Order of two Bloch levels at k = (1/2, 1/2, 0) in a body-centred tetragonal lattice with space group I4̄m2

A particle in the infinite continuum has H = −∇² + V, with

V = −0.4 C₁ + 0.2 C₂
C₁ = cos x cos z + cos y cos z
C₂ = cos x sin z − cos y sin z

The coordinates are the phases bᵢ·r of the conventional cell's reciprocal basis, so ∇² = ∂x² + ∂y² + 0.25∂z², with energies in units of ħ²b₁²/2m. Reciprocal vectors G = (h, j, l) have integer entries with h + j + l even, and |G|² = h² + j² + 0.25l².

At Bloch vector k = (1/2, 1/2, 0), sector A is even under (x, y, z) → (−x, −y, z) and (−y, −x, −z). Sector B is odd under (−x, −y, z) and (−y, −x, −z). Bound their lowest levels, E_A and E_B, and Δ = E_B − E_A.

Bounds are rounded outwards (lower ones down, upper ones up). Percentages and bounds on Δ come from the printed numbers.

Term by term V ≥ −(0.4×2 + 0.2×2) = −1.2, and subdividing the cell proves V ≥ v = −0.801.

Sector A has symmetrized waves of kinetic energy 0.5, 0.75, 1.5, …, of which eight are needed.

function | kinetic energy t | mean square
f₁ = cos(x/2 + y/2) | 0.5 | 1/2
f₂ = cos(x/2 − y/2) cos z | 0.75 | 1/4
f₃ = cos(x/2 + y/2) cos 2z | 1.5 | 1/4
f₄ = cos(3x/2 − y/2) + cos(x/2 − 3y/2) | 2.5 | 1
f₅ = cos(3x/2 + y/2) cos z + cos(x/2 + 3y/2) cos z | 2.75 | 1/2
f₆ = cos(3x/2 + y/2) sin z − cos(x/2 + 3y/2) sin z | 2.75 | 1/2
f₇ = cos(3x/2 − y/2) cos 2z + cos(x/2 − 3y/2) cos 2z | 3.5 | 1/2
f₈ = cos(3x/2 − y/2) sin 2z − cos(x/2 − 3y/2) sin 2z | 3.5 | 1/2

C₁f₁ = f₂ + (1/2) f₅
C₂f₁ = (1/2) f₆
Vf₁ = −0.4 f₂ − 0.2 f₅ + 0.1 f₆
C₁f₂ = (1/2) f₁ + (1/2) f₃ + (1/4) f₄ + (1/4) f₇
C₂f₂ = (1/4) f₈
Vf₂ = −0.2 f₁ − 0.2 f₃ − 0.1 f₄ − 0.1 f₇ + 0.05 f₈

So f₁ has energy θ = 0.5, and squared couplings (after normalization) w₂ = 0.4²/2 = 0.08, w₅ = 0.2² = 0.04 and w₆ = 0.1² = 0.01. Orthogonal to f₁ and f₂, H ≥ t + v ≥ 1.5 − 0.801 = 0.699. So E = 0.253 is a lower bound if the Schur complement of H − E on f₁ and f₂ is nonnegative. Each other function lowers that by at most the product of its couplings over t + v − E, which leaves 1/2 × [[a, b], [b, c]], with
a = 0.247 − 0.05/1.696 ≥ 0.2175
c = 0.2485 − 0.02/0.446 − 0.02/1.446 − 0.0125/2.446 ≥ 0.1847
b = −0.2
As a > 0 and ac ≥ b², E_A ≥ 0.253. From above, f₁ + u f₂ has energy (0.5 − 0.4 u + 0.375 u²)/(1 + 0.5 u²), and u = 0.92 gives E_A ≤ 0.316.

Sector B starts at t = 0.5, 0.75, 1.5, …, of which eight are needed.

function | t | mean square
g₁ = sin(x/2 + y/2) | 0.5 | 1/2
g₂ = sin(x/2 − y/2) sin z | 0.75 | 1/4
g₃ = sin(x/2 + y/2) cos 2z | 1.5 | 1/4
g₄ = sin(3x/2 − y/2) − sin(x/2 − 3y/2) | 2.5 | 1
g₅ = sin(3x/2 + y/2) sin z − sin(x/2 + 3y/2) sin z | 2.75 | 1/2
g₆ = sin(3x/2 + y/2) cos z + sin(x/2 + 3y/2) cos z | 2.75 | 1/2
g₇ = sin(3x/2 − y/2) sin 2z + sin(x/2 − 3y/2) sin 2z | 3.5 | 1/2
g₈ = sin(3x/2 − y/2) cos 2z − sin(x/2 − 3y/2) cos 2z | 3.5 | 1/2

C₁g₁ = (1/2) g₆
C₂g₁ = −g₂ + (1/2) g₅
Vg₁ = −0.2 g₂ + 0.1 g₅ − 0.2 g₆
C₁g₂ = (1/4) g₇
C₂g₂ = −(1/2) g₁ + (1/2) g₃ + (1/4) g₄ − (1/4) g₈
Vg₂ = −0.1 g₁ + 0.1 g₃ + 0.05 g₄ − 0.1 g₇ − 0.05 g₈

Here θ = 0.5, and w₂ = 0.2²/2 = 0.02, w₅ = 0.1² = 0.01 and w₆ = 0.2² = 0.04. Keeping g₁ and g₂, with E = 0.4 below 1.5 − 0.801:
a = 0.1 − 0.05/1.549 ≥ 0.0677
c = 0.175 − 0.005/0.299 − 0.005/1.299 − 0.0125/2.299 ≥ 0.1489
b = −0.1
As a > 0 and ac ≥ b², E_B ≥ 0.4. From above, g₁ + u g₂ has energy (0.5 − 0.2 u + 0.375 u²)/(1 + 0.5 u²), and u = 0.64 gives E_B ≤ 0.437.

So far 0.084 ≤ Δ ≤ 0.184, which already puts A lower. Now let P project on a sector's n functions of least kinetic energy, listed above or not. Ritz's upper bound ignores the rest. Schur's lower bound keeps the couplings to them, but lowers V to −0.801 among them. Aronszajn's lowers W = V + 0.801 ≥ 0 to WP(PWP)⁻¹PW, and also bounds the second level, which Temple's inequality needs.

sector | n | Ritz (upper) | Schur | Aronszajn | Temple | (upper − best lower)/splitting | time
A | 1 | 0.50 | −0.18 | −0.09 | −0.85 | 437% | 4 ms
A | 3 | 0.306 | 0.270 | 0.273 | 0.196 | 24% | 4 ms
A | 7 | 0.2836 | 0.2793 | 0.2795 | 0.2653 | 3.0% | 5 ms
A | 18 | 0.280332 | 0.280285 | 0.280286 | 0.279860 | 0.034% | 12 ms
A | 40 | 0.28029012 | 0.28029007 | 0.28029007 | 0.28028935 | 3.7×10⁻⁵% | 6 ms
B | 1 | 0.50 | −0.09 | −0.07 | −42.01 | 422% | 4 ms
B | 3 | 0.435 | 0.405 | 0.406 | 0.299 | 21% | 4 ms
B | 7 | 0.4169 | 0.4146 | 0.4147 | 0.4025 | 1.6% | 4 ms
B | 18 | 0.415245 | 0.415224 | 0.415224 | 0.414898 | 0.016% | 5 ms
B | 40 | 0.41522657 | 0.41522654 | 0.41522654 | 0.41522572 | 2.2×10⁻⁵% | 7 ms

Hence 0.13493642 ≤ Δ ≤ 0.13493650, and A is lower. Among all the levels at this k (uncertified), E_A is band 1 and E_B is band 2.

First-order perturbation theory gives Δ = 0, missing the splitting. Second order gives 0.5 − 0.08/0.25 − 0.05/2.25 ≈ 0.158 for A, which is provably too low, by about 91% of |Δ|. For B it gives 0.5 − 0.02/0.25 − 0.05/2.25 ≈ 0.398, which is provably too low, by about 13% of |Δ|.

Against E_A ≈ 0.280290, at n = 7 the Ritz value, 0.283526, is 0.003236 too high and the Schur bound, 0.279315, is 0.000975 too low. The omitted part of the state has mean kinetic energy 3.6 and mean potential −0.08 (uncertified), where the bound assumes −0.801. Giving every omitted function the least of their kinetic energies, 3.5, makes the Schur bound 0.279131, which multiplies its error by 1.2. Using the floor −1.2 instead makes the Schur bound 0.278492, which multiplies its error by 1.8.